Grand potential of free fermions on a three-dimensional net with coordination 4, 5 and 6 at T = 1

The infinite net has sites A, B, C and D in each cell (r₁,r₂,r₃). The bonds are A–B, A–B(1,−1,0), A–C, A–C(0,0,−1), A–D(1,0,−1), B–C(0,1,0), B–C(0,1,−1), B–D, C–D, C–D(1,−1,0) and their translates, where a bare letter means cell 0. Spinless fermions hop with the one-particle matrix h, whose elements are −1 on every bond, with site energies −1 on A, B, C and 1 on D measured from the chemical potential. With Boltzmann's constant 1, bound W = −1/4 − T ln 2 − Ω, where Ω is the grand potential per site.

Bounds are rounded outwards (lower ones down, upper ones up), and the gaps between them come from the printed numbers.

Over h's eigenvalues ε, Ω = ⟨ε⟩/2 − T⟨ln 2cosh(ε/2T)⟩. So W is the mean of g(x) = ln cosh((1/2)√x) over the spectrum of x = h². As a sum of T ln(1 + x/ν²) over Matsubara frequencies ν, g has derivatives of alternating sign. The absolute entries of h map the site weights (4, 4, 4, 3) to (23, 23, 26, 19), at most 13/2 times as much, so x ≤ 169/4.

Summing the squares in a row of hᵏ gives the diagonal of h²ᵏ.
At A and B, h²: 6×1² = 6; h⁴: 6² + 9×2² + 11×1² = 83; h⁶: 16² + 4×14² + 11² + 6² + 4×4² + 21×3² + 9×2² + 16×1² = 1502.
At C, h²: 7×1² = 7; h⁴: 7² + 10×2² + 10×1² = 99; h⁶: 2×16² + 15² + 2×14² + 2×12² + 2×6² + 8×4² + 16×3² + 8×2² + 16×1² = 1809; h⁸: 99² + 4×46² + 6×42² + 4×27² + 2×24² + 4×22² + 6×12² + 24×8² + 16×6² + 4×5² + 16×4² + 4×3² + 12×2² + 14×1² = 38283.
At D, h²: 5×1² = 5; h⁴: 5² + 4×2² + 10×1² = 51; h⁶: 2×12² + 2×11² + 5² + 14×3² + 10×2² + 22×1² = 743; h⁸: 51² + 4×34² + 8×22² + 2×20² + 4×12² + 2×10² + 14×6² + 28×4² + 4×3² + 18×2² + 14×1² = 13747.

For k = 0, 1, …, the moments mₖ = ⟨xᵏ⟩ begin 1, 6, 79, 1389, 28843, 667356, 16623988, 436129014. The means of (169/4 − x)xᵏ begin 145/4, 349/2, 7795/4, 119369/4, 2205043/4, 11571803.

A Gauss, Radau or Lobatto rule replaces the spectrum by a few weighted nodes with the same moments up to order K, fixing none, one or both ends of x's range as nodes. The others are the roots of a polynomial that is orthogonal under the weight which vanishes at those ends. The rule integrates a Hermite interpolant of g, whose remainder has one sign, so rules with a node at 0 give lower bounds and the others upper bounds.
K = 1: Lobatto gives (145/169) g(0) + (24/169) g(169/4), so W ≥ 0.363.
   Gauss gives g(6), so W ≤ 0.615.
K = 2: Radau gives (43/79) g(0) + (36/79) g(79/6), so W ≥ 0.522.
   Radau gives 0.9683 g(698/145) + 0.03169 g(169/4) ≈ 0.4934 + 0.0811, so W ≤ 0.575.
K = 3: Lobatto gives 0.4882 g(0) + 0.5027 g(7795/698) + 0.009133 g(169/4) ≈ 0 + 0.509 + 0.023, so W ≥ 0.532.
   Gauss, from the roots of 43x² − 915x + 2093, gives 0.7888 g(2.607) + 0.2112 g(18.67) ≈ 0.233 + 0.313, so W ≤ 0.546.
K = 4: Radau, from the roots of 2093x² − 63327x + 349276, gives 0.3855 g(0) + 0.51653 g(7.2551) + 0.097930 g(23.001) ≈ 0 + 0.37142 + 0.16776, so W ≥ 0.5391.
   Radau, from the roots of 214357x² − 3955865x + 7519179, gives 0.73396 g(2.1516) + 0.26282 g(16.303) + 0.003220 g(169/4) ≈ 0.18189 + 0.35302 + 0.00824, so W ≤ 0.5432.
K = 5: Lobatto, from the roots of x² − 26.98161x + 130.3047, gives 0.3567 g(0) + 0.50966 g(6.3007) + 0.1324 g(20.68) + 0.001199 g(169/4) ≈ 0 + 0.32620 + 0.21067 + 0.00307, so W ≥ 0.5399.
   Gauss, from the roots of 44887x³ − 1737380x² + 15560819x − 18459937, gives 0.6125 g(1.396) + 0.33629 g(11.346) + 0.05120 g(25.96) ≈ 0.1012 + 0.3447 + 0.0953, so W ≤ 0.5412.

Gaps are relative to the last row's midpoint, W ≈ 0.541, and some odd K are skipped.
K | W ≥ | W ≤ | gap/W
6 | 0.54053 | 0.54091 | 0.070%
7 | 0.54060 | 0.54072 | 0.022%
8 | 0.540657 | 0.540694 | 0.0068%
10 | 0.5406691 | 0.5406729 | 0.00070%
12 | 0.54067043 | 0.54067083 | 7.4×10⁻⁵%
These rules and 14 exact moments took 0.6 s. The high-temperature series begins 3/4 − 79/192 + 463/960 − 490331/645120 ≈ 0.06077, with growing terms from the second on. Over a range of T, K = 8 gives:
T | W ≥ | W ≤
4 | 0.181500 | 0.181501
2 | 0.334544 | 0.334545
1 | 0.540657 | 0.540694
1/2 | 0.7317 | 0.7340
1/4 | 0.855 | 0.872

Now reverse the hopping's sign on the bonds A–B and B–C(0,1,0) and their translates.
At A and B, h²: 6×1² = 6; h⁴: 6² + 6×2² + 11×1² = 71; h⁶: 2×14² + 2×12² + 10² + 9² + 4² + 8×3² + 2×2² + 29×1² = 986.
At C, h²: 7×1² = 7; h⁴: 7² + 6×2² + 10×1² = 83; h⁶: 15² + 4×12² + 2×10² + 2×4² + 6×3² + 2×2² + 26×1² = 1121.
At D, h²: 5×1² = 5; h⁴: 5² + 2×2² + 10×1² = 43; h⁶: 2×10² + 2×9² + 5² + 2×3² + 2×2² + 34×1² = 447.
The moments become 1, 6, 67, 885, 12595, 186916, …, first differing at m₂. With the same K for both models, it takes K = 3 to prove that this lowers Ω, by W ≥ 0.548 against the old bound, W ≤ 0.546.